The best order of 8 unequal ions on a ring

8 classical particles move on a circle of radius 1: 2 of kind A (charge q = 1), 3 of kind B (charge q = 3), 1 of kind C (charge q = 6) and 2 of kind D (charge q = 9). A pair at chord distance r adds qq′/r. Find the order in the ground state, and enclose its energy E₀.

Bounds, including the cost of other orders, are rounded outwards (lower ones down, upper ones up), and the closest rival's energy down and its slack up. Percentages come from the printed bounds.

Clusters first. Each pair is best off diametrically opposite, which gives AA 1 × 0.5, AB 6 × 1.5, AC 2 × 3, AD 4 × 4.5, BB 3 × 4.5, BC 3 × 9, BD 6 × 13.5, CD 2 × 27, DD 1 × 40.5. So E₀ ≥ 249.5. The sum of a triple's three such pair energies has the minimum (certified as below) AAB 3.954 (×3), AAC 7.158 (×1), AAD 10.305 (×2), ABB 8.437 (×6), ABC 14.895 (×6), ABD 21.231 (×12), ACD 37.140 (×4), ADD 52.820 (×2), BBB 15.588 (×1), BBC 25.733 (×3), BBD 35.587 (×6), BCD 56.052 (×6), BDD 75.937 (×3), CDD 108.713 (×1). Each pair lies in 6 triples, and dividing the total by 6 gives E₀ ≥ 277.95. The 70 clusters of 4, divided by 15, give 300.96. The 56 clusters of 5, divided by 20, give 321.00.

In a fixed cyclic order a pair's angle θ stays between 0 and 2π, and with r = 2 sin(θ/2) its energy has a second derivative of at least (1/8)qq′. Under shifts δ with Σqδ = 0, the pairs' Taylor terms ½ × (1/8)qq′(δ − δ′)² add up to (35/16)Σqδ², as Σq = 35. So trial angles with net torques G (per radian) bound their whole order by E ≥ E_trial − Σ (4/35)G²/q. Take ABCADBBD at 0, 28.5, 77, 115.9, 162, 219.5, 258.2, 315.5 degrees. For each later particle, a row gives the distance, the pair energy and the torque on that particle, each calculated from the angles.
A₁ | 0.492, 6.0938, 11.9971 | 1.245, 4.8192, 3.0293 | 1.695, 0.5899, 0.1847 | 1.975, 4.5561, 0.3608 | 1.882, 1.5938, −0.2861 | 1.552, 1.9329, −0.7854 | 0.757, 11.8844, −14.5246
B₂ | 0.821, 21.9128, 24.3223 | 1.382, 2.1711, 1.136 | 1.838, 14.6932, 3.1564 | 1.991, 4.5208, −0.2177 | 1.815, 4.9592, −1.1484 | 1.19, 22.6958, −15.3358
C₃ | 0.666, 9.0094, 12.7563 | 1.351, 39.9651, 21.8071 | 1.894, 9.5044, 1.6132 | 2, 9.0005, −0.0471 | 1.745, 30.9457, −8.6652
A₄ | 0.783, 11.4932, 13.5054 | 1.572, 1.9087, 0.751 | 1.893, 1.585, 0.2706 | 1.971, 4.5666, −0.3944
D₅ | 0.962, 28.0672, 25.5799 | 1.489, 18.1376, 8.137 | 1.947, 41.6076, 4.8986
B₆ | 0.663, 13.5813, 19.3369 | 1.486, 18.166, 8.1784
B₇ | 0.959, 28.1568, 25.7681
particle | G | slack
A₁ | 0.0242 | 6.7×10⁻⁵
B₂ | 0.0843 | 0.00027
C₃ | −0.1127 | 0.00024
A₄ | −0.0556 | 0.00035
D₅ | 0.2142 | 0.00058
B₆ | −0.075 | 0.00021
B₇ | −0.0045 | 7.7×10⁻⁷
D₈ | −0.0749 | 7.1×10⁻⁵
The rows' pair energies sum to 31.4701 + 70.9529 + 98.4251 + 19.5535 + 87.8124 + 31.7473 + 28.1568. The minimum for ABCADBBD is therefore in [368.1163, 368.1182].

trial for ABCADBBD | lower | upper | gap/E₀
equal spacing | 298 | 376 | 21%
equilibrium rounded to 5° | 364.8 | 368.5 | 1.0%
equilibrium rounded to 1° | 367.99 | 368.14 | 0.041%
equilibrium rounded to 0.1° | 368.1163 | 368.1182 | 0.00052%
Measured from the final upper bound, the cluster bounds leave 32%, 24%, 18% and 13%.

The closest rival, ABCBDABD, taken at 0, 28.5, 76.8, 126.1, 184, 229, 258, 315.5, has the torques 0.038, −0.036, 0.074, 0.041, −0.087, 0.005, 0.016, −0.051, so it can't go below its energy less its slack, 368.1499 − 0.0006 = 368.1493. Certifying all 108 orders (up to rotation and reflection) at their equilibria, in interval arithmetic, took 0.2 s. The table has the lowest 14 and the highest two.
rank | order | spacings, each to the nearest degree | E, at least
1 | ABCADBBD | 29, 48, 39, 46, 57, 39, 57, 45 | 368.11793
2 | ABCBDABD | 28, 48, 49, 58, 45, 29, 57, 45 | 368.1499
3 | ABCBDBAD | 28, 48, 49, 58, 58, 29, 45, 44 | 368.1542
4 | ABDBBCAD | 29, 58, 57, 38, 48, 39, 46, 45 | 368.1547
5 | ABDACBBD | 29, 58, 46, 39, 48, 38, 57, 45 | 368.1568
6 | ABADBCBD | 28, 28, 44, 58, 49, 49, 58, 44 | 368.1762
7 | ABBDBCAD | 28, 38, 57, 58, 50, 39, 46, 44 | 368.1879
8 | ABBDACBD | 28, 38, 57, 46, 39, 50, 58, 44 | 368.1879
9 | ACADBBBD | 39, 39, 46, 57, 38, 38, 57, 46 | 368.225
10 | ABDBBDAC | 28, 57, 57, 39, 57, 46, 39, 37 | 368.242
11 | ABCBADBD | 28, 48, 48, 28, 45, 59, 59, 45 | 368.276
12 | ABDBACBD | 29, 58, 57, 28, 37, 49, 58, 45 | 368.280
13 | ABDABDBC | 28, 57, 45, 29, 58, 58, 49, 37 | 368.282
14 | AADBBCBD | 20, 45, 57, 38, 48, 49, 58, 45 | 368.300
107 | AABBCDDB | 17, 25, 36, 48, 71, 82, 56, 26 | 371.07
108 | AABBDDCB | 17, 25, 37, 57, 82, 71, 47, 25 | 371.13
The first equilibrium's energy is at most 368.11794. So 368.11793 ≤ E₀ ≤ 368.11794, and the ground state is ABCADBBD. Any inequivalent order costs at least 0.031 more, about 0.0084% of E₀.